Borromean windows of AAABB and its parts, in Gaussian wells

Particles move in the three-dimensional continuum at zero total momentum, with H = Σkᵢpᵢ² + gΣxᵢⱼ v(rᵢⱼ), p = −i∇ and v(r) = −exp(−r²). Here k = ħ²/2m is 1 for A and 1/2 for B, and x is 0 for AA, 1 for AB and 0 for BB. Like particles are bosons. For AAB, ABB, AAAB, AABB and AAABB, numbered as written, bound the critical g above which H has negative spectrum. Which can be bound while none of their parts is?

Bounds are rounded outwards (lower ones down, upper ones up), which can only narrow a proved window. The table's ratios come from the printed bounds, and are also rounded outwards.

Counting nodes at zero energy shows that p² + gv first binds at g₀ ∈ [2.684, 2.6841]. So a pair binds at g₀(kᵢ + kⱼ)/x, which is in [4.026, 4.027] for AB.
If the kinetic energy T is at least Σaᵢⱼpᵢⱼ², with each pᵢⱼ conjugate to rᵢⱼ, then H ≥ 0 for g ≤ g₀ min(a/x). The naive shares (kᵢ + kⱼ)/(number of bodies − 1) drop each pair's overall motion, and Hall and Post's (kᵢ + kⱼ)(mᵢ + mⱼ)/Σm do not. Better still, take a simplex with squared edges Dᵢⱼ, put (Dⱼₗ − Dᵢₗ)/2Dᵢⱼ of each spectator's pₗ into pᵢⱼ, match T whenever pᵢ = −pⱼ and the rest vanish, and tune D until a is nearly proportional to x. Shares and their equations are exact rationals, used unrounded, and decimals of a/x are rounded down. In the other direction, a trial state has negative energy above g = ⟨T⟩/⟨−Σxv⟩.

AAB. For AB, the naive a/x = 3/4 gives 2.013, and Hall and Post's 9/8 gives 3.019. Edges D₁₂ = 43 and D₁₃ = 26 give p₁₂ = (p₁ − p₂)/2 and p₁₃ = (p₁ − p₃)/2 − (17/52)p₂. Matching needs
a₁₂ + 1.3676 a₁₃ ≈ 2
(1/4) a₁₂ + 1.0300 a₁₃ ≈ 1.5
so T ≈ 0.01236 p₁₂² + 1.453 (p₁₃² + p₂₃²). Now a/x ≥ 1.453, and nothing binds up to 3.899. A Gaussian with ⟨r²⟩ ≈ (4.97, 3.00) has ⟨T⟩ ≤ 2.186 and ⟨Σxv⟩ ≤ −0.3849, so its energy is negative from g = 5.680.

ABB. For AB, the naive a/x = 3/4 gives 2.013, and Hall and Post's 9/10 gives 2.415. Edges D₁₂ = 17 and D₂₃ = 21 give p₁₂ = (p₁ − p₂)/2 + (2/17)p₃ and p₂₃ = (p₂ − p₃)/2. Matching needs
1.1462 a₁₂ + (1/4) a₂₃ ≈ 1.5
0.7630 a₁₂ + a₂₃ ≈ 1
so T ≈ 1.308 (p₁₂² + p₁₃²) + 0.001811 p₂₃². Now a/x ≥ 1.308, and nothing binds up to 3.510. A Gaussian with ⟨r²⟩ ≈ (3.00, 3.71) has ⟨T⟩ ≤ 1.964 and ⟨Σxv⟩ ≤ −0.3849, so its energy is negative from g = 5.103.

AAAB. For AB, the naive a/x = 1/2 gives 1.342, and Hall and Post's 9/10 gives 2.415. Edges D₁₂ = 67 and D₁₄ = 40 give p₁₂ = (p₁ − p₂)/2 and p₁₄ = (p₁ − p₄)/2 − (27/80)(p₂ + p₃). Matching needs
(3/2) a₁₂ + 1.4028 a₁₄ ≈ 2
(1/2) a₁₂ + 1.0528 a₁₄ ≈ 1.5
so T ≈ 0.001602 (p₁₂² + p₁₃² + p₂₃²) + 1.424 (p₁₄² + p₂₄² + p₃₄²). Now a/x ≥ 1.423, and nothing binds up to 3.819. A Gaussian with ⟨r²⟩ ≈ (5.03, 3.00) has ⟨T⟩ ≤ 3.207 and ⟨Σxv⟩ ≤ −0.5773, so its energy is negative from g = 5.556.

AABB. For AB, the naive a/x = 1/2 gives 1.342, and Hall and Post's 3/4 gives 2.013. Edges D₁₂ = 71, D₁₃ = 52 and D₃₄ = 50 give p₁₂ = (p₁ − p₂)/2, p₁₃ = (p₁ − p₃)/2 − (19/104)p₂ − (1/52)p₄ and p₃₄ = (p₃ − p₄)/2. Matching needs
a₁₂ + 1.8643 a₁₃ ≈ 2
(1/4) a₁₂ + 1.3970 a₁₃ + (1/4) a₃₄ ≈ 1.5
0.9246 a₁₃ + a₃₄ ≈ 1
so T ≈ 0.001982 p₁₂² + 1.072 (p₁₃² + p₁₄² + p₂₃² + p₂₄²) + 0.009116 p₃₄². Now a/x ≥ 1.071, and nothing binds up to 2.874. A Gaussian with ⟨r²⟩ ≈ (4.09, 3.00, 2.89) has ⟨T⟩ ≤ 3.224 and ⟨Σxv⟩ ≤ −0.7697, so its energy is negative from g = 4.189.

AAABB. For AB, the naive a/x = 3/8 gives 1.006, and Hall and Post's 9/14 gives 1.725. Edges D₁₂ = 83, D₁₄ = 58 and D₄₅ = 48 give p₁₂ = (p₁ − p₂)/2, p₁₄ = (p₁ − p₄)/2 − (25/116)(p₂ + p₃) − (5/58)p₅ and p₄₅ = (p₄ − p₅)/2. Matching needs
(3/2) a₁₂ + 2.0479 a₁₄ ≈ 2
(1/2) a₁₂ + 1.5389 a₁₄ + (1/4) a₄₅ ≈ 1.5
1.0273 a₁₄ + a₄₅ ≈ 1
so T ≈ 0.004876 (p₁₂² + p₁₃² + p₂₃²) + 0.9731 (p₁₄² + p₁₅² + p₂₄² + p₂₅² + p₃₄² + p₃₅²) + 0.0003306 p₄₅². Now a/x ≥ 0.9730, and nothing binds up to 2.611. A Gaussian with ⟨r²⟩ ≈ (4.30, 3.00, 2.48) has ⟨T⟩ ≤ 4.387 and ⟨Σxv⟩ ≤ −1.154, so its energy is negative from g = 3.802.

Sums of correlated Gaussians (their number and time in brackets) give upper bounds. A cluster also has negative spectrum once any part of it does, which gives the better upper bound 4.027 for AAB (from AB). The last column is the critical g relative to the g at which one of the cluster's pairs first binds, so it is at most 1.
cluster | critical g ≥ | ≤, small basis | ≤, large basis | ratio
AAB | 3.899 | 4.036 (8, 0.3 s) | 4.028 (32, 1.5 s) | [0.968, 1.000]
ABB | 3.510 | 3.916 (8, 0.2 s) | 3.896 (32, 1.5 s) | [0.871, 0.968]
AAAB | 3.819 | 4.087 (6, 0.3 s) | 4.021 (28, 3.6 s) | [0.948, 0.999]
AABB | 2.874 | 3.481 (10, 0.4 s) | 3.473 (48, 9.2 s) | [0.713, 0.863]
AAABB | 2.611 | 3.235 (6, 0.5 s) | 3.221 (28, 16 s) | [0.648, 0.801]
For AAB no window below the pair's 4.026 is proved. ABB is bound with no bound part for 3.896 < g ≤ 4.026. AAAB has negative spectrum before any pair does, but AAB is only excluded up to 3.899, so which of them binds first is undecided. AABB is bound with no bound part for 3.473 < g ≤ 3.510. AAABB has negative spectrum before any pair does, but AABB is only excluded up to 2.874, so which of them binds first is undecided.